Spectral gap of a quantum graph with ten vertices and 14 wires

The wires are AB, AD, AI, BC, BJ, CE, CG, DE, DF, EF, EG, EH, FH, GH of length 1. The Hamiltonian is −d²/dx², with ψ continuous and outgoing slopes that add up to zero at each vertex, so λ₁ = 0. Bound the gap λ₂. How far does it fall when a wire is cut at its midpoint?

Bounds are rounded outwards (lower ones down, upper ones up). Percentages and ratios come from the printed bounds.

Cutting AI or BJ disconnects the graph, so rearrangement compares it only with an interval of the same length 14 (Nicaise): λ₂ ≥ π²/196 ≥ 0.0503.

From above, take ψ linear on each wire, with A = 9, B = 9, C = 0, D = 0, E = −5, F = −5, G = −5, H = −7, I = 12, J = 12.

wire | ℓ | ∫ψ′² | ∫ψ | ∫ψ²
AB | 1 | 0 | 9 | 81
AD | 1 | 81 | 9/2 | 27
AI | 1 | 9 | 21/2 | 111
BC | 1 | 81 | 9/2 | 27
BJ | 1 | 9 | 21/2 | 111
CE | 1 | 25 | −5/2 | 25/3
CG | 1 | 25 | −5/2 | 25/3
DE | 1 | 25 | −5/2 | 25/3
DF | 1 | 25 | −5/2 | 25/3
EF | 1 | 0 | −5 | 25
EG | 1 | 0 | −5 | 25
EH | 1 | 4 | −6 | 109/3
FH | 1 | 4 | −6 | 109/3
GH | 1 | 4 | −6 | 109/3
all | 14 | 292 | 1 | 1648/3

With its mean removed, λ₂ ≤ 292/(1648/3 − 1²/14) = 12264/23069 ≤ 0.5317.

On all such functions, ∫ψ′² − 0.51∫ψ² has the diagonal (2.49, 2.49, 2.49, 2.49, 4.15, 2.49, 2.49, 2.49, 0.83, 0.83) and the off-diagonals −1.085 for ℓ = 1. Of its pivots 2.49, 2.02, 1.91, 1.87, 2.72, 0.675, −1.71, 13.0, 0.235, 0.063, one is negative, so these functions' gap exceeds 0.51. The rest of a general ψ vanishes at the vertices, adds its energy without a cross term, and costs at least π². By Cauchy–Schwarz, 1/λ₂ ≤ 1/0.51 + 1/π², so λ₂ ≥ 0.4849. Dividing the wires into equal elements, the same two arguments give:

length | nodes | lower | upper | width/upper | time
1 | 10 | 0.500 | 0.528 | 5.3% | 2 ms
1/2 | 24 | 0.5048 | 0.5115 | 1.3% | 3 ms
1/4 | 52 | 0.5057 | 0.5074 | 0.34% | 4 ms
1/8 | 108 | 0.50598 | 0.50639 | 0.081% | 10 ms

On a wire of length ℓ, a solution of energy k² is fixed by its end values, which allows an exact count. The number of levels below k² is Σ⌊kℓ/π⌋ plus the number of negative Gaussian pivots of the vertex matrix with diagonal Σ cot kℓ and off-diagonals −1/sin kℓ.

Here every kℓ is below π, so only the pivots count.

k | pivots, A to J | count
0.71137 | 3.48, 2.81, 2.64, 2.59, 3.74, 0.821, −3.49, 15.4, 0.299, 3.7×10⁻⁵ | 1
0.71138 | 3.48, 2.81, 2.64, 2.59, 3.74, 0.821, −3.49, 15.4, 0.299, −4.7×10⁻⁵ | 2

The count alone gives 0.506047 ≤ λ₂ ≤ 0.506062, and its lower bound is 10 times the first one.

A cut only removes a constraint, so it cannot raise λ₂. The same count is repeated for each wire that lies on a loop.

cut | trial ψ at its vertices | new λ₂ ≥ | new λ₂ ≤ | change of midpoint
AD | 9, 0 | 0.19112 | 0.19113 | −62%
BC | 9, 0 | 0.19112 | 0.19113 | −62%
CE | 0, −5 | 0.41445 | 0.41446 | −18%
CG | 0, −5 | 0.40071 | 0.40072 | −21%
DE | 0, −5 | 0.41445 | 0.41446 | −18%
DF | 0, −5 | 0.40071 | 0.40072 | −21%
EH | −5, −7 | 0.49045 | 0.49046 | −3.1%
FH | −5, −7 | 0.49181 | 0.49182 | −2.8%
GH | −5, −7 | 0.49181 | 0.49182 | −2.8%
AB | 9, 9 | 0.27063 | 0.27064 | −47%
EF | −5, −5 | 0.50495 | 0.50496 | −0.22%
EG | −5, −5 | 0.50495 | 0.50496 | −0.22%

Among these, the largest fall is 62%, for AD or BC.